13 repelling beads joined by 21 springs

Classical beads a to m move in three dimensions. Each of the springs ab, ak, am, bc, bg, cd, cj, de, dl, ef, em, fg, fj, fk, gh, hi, hl, ij, im, jk, kl has the energy r²/2, and each of the 78 pairs of beads adds 1/r², r being their distance. Springs can cross. Enclose the lowest energy E₀.

Bounds are rounded outwards (lower ones down, upper ones up), the best c down, and energies in other dimensions up. Unless stated otherwise, gaps come from the printed bounds.

For any w > 0, 1/r² ≥ m(w) − wr²/2 with m = √(2w), and equality at w = 2/r⁴. Giving each pair a weight w leaves Σ m(w) plus a quadratic form in the positions, with the matrix Ω = L − L(w), where L is the springs' graph Laplacian and L(w) that of the weights. So Ω ⪰ 0 proves E₀ ≥ Σ m(w).

Equal weights. The degrees are 3, 3, 3, 3, 3, 4, 3, 3, 3, 4, 4, 3, 3, and det(λ − L) = λ(λ² − 6λ + 7)³(λ² − 8λ + 13)³. Its lowest nonzero root, 1.5858, must cover the eigenvalue 13w of L(w), so w = 0.1219 (rounded down) and E₀ ≥ 38.51.

Paths. There are 21, 45, 12 pairs at graph distances D = 1, 2, 3. Try w = c/D⁴. By Cauchy–Schwarz a pair's r² is at most D times the sum of r² along a shortest path, so it loads each spring there by c/D³, shared equally among such paths. The loads, divided by c, are
ak cj ef fg ij kl: 1 + 5/8 + (4/3)/27 = 1.6744
ab am bc bg cd de dl em gh hi hl im: 1 + 4/8 + (7/3)/27 = 1.5864
fj fk jk: 1 + 4/8 = 1.5
Loads up to 1 keep Ω ⪰ 0, so c ≈ 0.5972. The unrounded c gives m ≈ 1.0929, 0.2732, 0.1214 and E₀ ≥ 36.70. Testing Ω directly allows c = 0.7538, for 41.23.

Free weights. E is convex in the Gram matrix of the beads, so its minimum in 12 dimensions is easy to find, and its unrounded distances give the best w, here rounded down.
pairs | D | r | w | m | r in 3D
ab am bc bg cd de dl em gh hi hl im | 1 | 1.463 | 0.436 | 0.9338 | 1.29–1.65
ak cj ef fg ij kl | 1 | 1.488 | 0.408 | 0.9033 | 1.34–1.77
fj fk jk | 1 | 1.350 | 0.602 | 1.0973 | 1.17
ac ae ag ai ce cg cl ei el gi gl il | 2 | 2.129 | 0.0974 | 0.4414 | 1.83–2.60
af aj cf ck ej ek fi fl gj gk ik jl | 2 | 1.981 | 0.129 | 0.5079 | 1.33–2.16
al ci eg | 2 | 2.420 | 0.0583 | 0.3415 | 3.03
bd bh bm dh dm hm | 2 | 2.353 | 0.0652 | 0.3611 | 2.76–2.83
bf bj bk df dj dk fh fm hj hk jm km | 2 | 1.999 | 0.125 | 0.5000 | 1.45–2.39
ad ah be bi bl ch cm dg di eh gm lm | 3 | 2.483 | 0.0525 | 0.3240 | 2.67–3.19
Ω has the diagonal 0.909, 0.964, 0.909, 0.964, 0.909, 0.964, 0.909, 0.964, 0.909, 0.964, 0.964, 0.909, 0.964, and exact elimination finds only the positive pivots 0.909, 0.614, 0.486, 0.452, 0.446, 0.02, 0.160, 0.02, 0.02, 0.009, 0.01, 0.002. So E₀ ≥ 44.38. Weights of 14 digits (0.01 s) give 44.43, and with the best of 150 descents in 3D,
44.43 ≤ E₀ ≤ 47.45.

Relative to the upper bound, the gap is 19% with equal weights, 23% with paths, 13% with the best c and 6.4% with free weights. The relaxed optimum spans 6 dimensions (numerically), with Σx² = 5.70, 5.70, 5.70, 2.51, 2.51, 2.39 along its principal axes. The trial has Σx² = 9.80, 8.99, 8.99. Of the gap, from unrounded values, 9.9% is the quadratic form Ω, and the tangents lose 90.1%, led by the rows of af (28.9%), bf (18.7%) and ab (8.8%). The best energies found in 1D (101.48) and in 2D (54.61) obey the same bound.